A particle in a polyiamond of 43 triangles

▲A ·· ▲B ▼C ▲D ▼E ▲F ▼G ▲H ·· ··
▼I ▲J ▼K ▲L ▼M ▲N ▼O ▲P ▼Q ▲R ··
▲S ▼T ▲U ▼V ▲W ▼X ▲Y ▼Z ▲a ▼b ▲c
▼d ▲e ▼f ▲g ▼h ▲i ▼j ▲k ▼l ▲m ··
·· ·· ·· ▼n ▲o ▼p ·· ▼q ·· ·· ··

These equilateral triangles of side 1 are joined along their common edges. Bound the lowest eigenvalue λ₁ of the continuum −∇² with hard walls. Then enclose the next levels.

Bounds are rounded outwards (lower ones down, upper ones up), and the tabulated levels μ are rounded down. Gaps and ratios come from the printed bounds.

The area is 43√3/4, so Faber–Krahn gives λ₁ ≥ 0.9757. Along the three lattice directions, chord lengths ℓ are at most (6, 5, 5) in X and Y; (5, 5, 5) in N, g and j; (6, 5, 4) in T, U, W and Z. Each chord costs at least π²/ℓ², |∇ψ|² is 2/3 of the three squared derivatives' sum, and no triangle, listed or not, has a smaller Σ1/ℓ² than the first, so λ₁ ≥ (2π²/3)(1/36 + 1/25 + 1/25) ≥ 0.7091.

Crouzeix–Raviart functions are linear on each triangle and match only at edge midpoints. Their lowest level μ obeys μu = 16u − 4s, where s sums u over the other edges of an edge's two triangles. By Collatz–Wielandt, the largest s/u for any positive u on the 54 inner edges bounds μ from below:

edge | u | s | s/u ≤
AI | 7 | 23 | 3.286
BC | 16 | 31 + 28 = 59 | 3.688
BK | 31 | 16 + 40 + 59 = 115 | 3.710
CD | 28 | 16 + 31 + 57 = 104 | 3.715
DE | 31 | 28 + 57 + 30 = 115 | 3.710
DM | 57 | 28 + 31 + 73 + 80 = 212 | 3.720
EF | 30 | 31 + 27 + 54 = 112 | 3.734
FG | 27 | 30 + 54 + 14 = 98 | 3.630
FO | 54 | 30 + 27 + 78 + 67 = 202 | 3.741
GH | 14 | 27 + 24 = 51 | 3.643
HQ | 24 | 14 + 50 + 26 = 90 | 3.750
IJ | 23 | 7 + 40 + 37 = 84 | 3.653
JK | 40 | 31 + 23 + 37 + 59 = 150 | 3.750
JT | 37 | 23 + 40 + 26 + 50 = 139 | 3.757
KL | 59 | 31 + 40 + 73 + 77 = 221 | 3.746
LM | 73 | 57 + 59 + 77 + 80 = 273 | 3.740
LV | 77 | 59 + 73 + 71 + 86 = 289 | 3.754
MN | 80 | 57 + 73 + 78 + 91 = 299 | 3.738
NO | 78 | 54 + 80 + 91 + 67 = 292 | 3.744
NX | 91 | 80 + 78 + 93 + 91 = 342 | 3.759
OP | 67 | 54 + 78 + 50 + 69 = 251 | 3.747
PQ | 50 | 24 + 67 + 69 + 26 = 186 | 3.720
PZ | 69 | 67 + 50 + 80 + 62 = 259 | 3.754
QR | 26 | 24 + 50 + 22 = 96 | 3.693
Rb | 22 | 26 + 39 + 17 = 82 | 3.728
ST | 26 | 37 + 10 + 50 = 97 | 3.731
Sd | 10 | 26 + 11 = 37 | 3.700
TU | 50 | 37 + 26 + 71 + 53 = 187 | 3.740
UV | 71 | 77 + 50 + 53 + 86 = 266 | 3.747
Uf | 53 | 50 + 71 + 30 + 47 = 198 | 3.736
VW | 86 | 77 + 71 + 93 + 81 = 322 | 3.745
WX | 93 | 91 + 86 + 81 + 91 = 349 | 3.753
Wh | 81 | 86 + 93 + 60 + 65 = 304 | 3.754
XY | 91 | 91 + 93 + 80 + 77 = 341 | 3.748
YZ | 80 | 69 + 91 + 77 + 62 = 299 | 3.738
Yj | 77 | 91 + 80 + 63 + 55 = 289 | 3.754
Za | 62 | 69 + 80 + 39 + 44 = 232 | 3.742
ab | 39 | 22 + 62 + 44 + 17 = 145 | 3.718
al | 44 | 62 + 39 + 40 + 23 = 164 | 3.728
bc | 17 | 22 + 39 = 61 | 3.589
de | 11 | 10 + 30 = 40 | 3.637
ef | 30 | 53 + 11 + 47 = 111 | 3.700
fg | 47 | 53 + 30 + 60 + 32 = 175 | 3.724
gh | 60 | 81 + 47 + 32 + 65 = 225 | 3.750
gn | 32 | 47 + 60 + 13 = 120 | 3.750
hi | 65 | 81 + 60 + 63 + 38 = 242 | 3.724
ij | 63 | 77 + 65 + 38 + 55 = 235 | 3.731
ip | 38 | 65 + 63 + 14 = 142 | 3.737
jk | 55 | 77 + 63 + 40 + 26 = 206 | 3.746
kl | 40 | 44 + 55 + 26 + 23 = 148 | 3.700
kq | 26 | 55 + 40 = 95 | 3.654
lm | 23 | 44 + 40 = 84 | 3.653
no | 13 | 32 + 14 = 46 | 3.539
op | 14 | 38 + 13 = 51 | 3.643

So μ ≥ 16 − 4×342/91 = 88/91, from NX. Liu's bound 1/λ₁ ≤ 1/μ + (0.1893h)² allows for what such functions miss on triangles of side h. With h = 1 it gives λ₁ ≥ 0.9346. From above, take a continuous piecewise linear ψ with these values on the lattice with h = 1/2, where dots lie on the wall:

     ·       ·   ·   ·   ·   ·   ·   ·
   ·   ·   ·   4   6   7   7   6   4   ·
 ·   0   ·   6  10  13  13  12   9   5   ·
   ·   3   7  12  16  18  17  15  10   5   ·
     ·   6  12  17  20  20  18  14   9   4   ·
   ·   4  10  15  18  20  19  16  11   6   2   ·
 ·   2   6  11  15  17  17  14  11   6   ·   ·   ·
   ·   2   5   9  12  12  10   8   5   2   ·
     ·   ·   ·   5   7   6   ·   2   ·   ·   ·
               ·   3   3   ·   ·   ·
                 ·   ·   ·       ·

With Σψ² = 8116 and Σψψ′ = 22550 over neighbouring pairs, λ₁ ≤ 32(24348 − 22550)/(24348 + 22550) ≤ 1.227. On finer meshes, the same two methods give:

h | edges | μ | lower | upper | gap/upper | time
1/2 | 237 | 1.112 | 1.101 | 1.217 | 9.5% | 20 ms
1/4 | 990 | 1.139 | 1.136 | 1.179 | 3.6% | 30 ms
1/8 | 4044 | 1.1498 | 1.149 | 1.165 | 1.4% | 90 ms
1/16 | 16344 | 1.1540 | 1.1538 | 1.1602 | 0.55% | 2.2 s (also bounding λ₂ to λ₉)

The finest mesh also proves λ₂ ≥ ρ = 2.51. For a normalized trial state u of energy Λ < ρ and a field σ with div σ = −Λu, let η² = ∫|σ − ∇u|². Lehmann–Goerisch gives 1/λ₁ ≤ 1/Λ + ρη²/(Λ²(ρ − Λ)).

degree | triangles | η² | lower | upper Λ | gap/upper | time
2 | 172 | 0.012 | 1.143 | 1.1652 | 1.9% | 20 ms
4 | 172 | 0.00292 | 1.1533 | 1.15878 | 0.47% | 40 ms
2 | 308, graded | 0.00155 | 1.1554 | 1.15832 | 0.25% | 30 ms
4 | 444, graded | 1.4×10⁻⁵ | 1.156944 | 1.1569702 | 0.0023% | 80 ms

With λ₆ ≥ 6.42 and five trial states of degree 4, the matrix form of the same bound gives:

level | Liu, h = 1/16 | lower | upper | upper over λ₁'s
2 | 2.516 | 2.52344 | 2.52353 | 2.18
3 | 3.274 | 3.28436 | 3.28453 | 2.84
4 | 4.498 | 4.51152 | 4.51181 | 3.90
5 | 5.057 | 5.07189 | 5.07233 | 4.38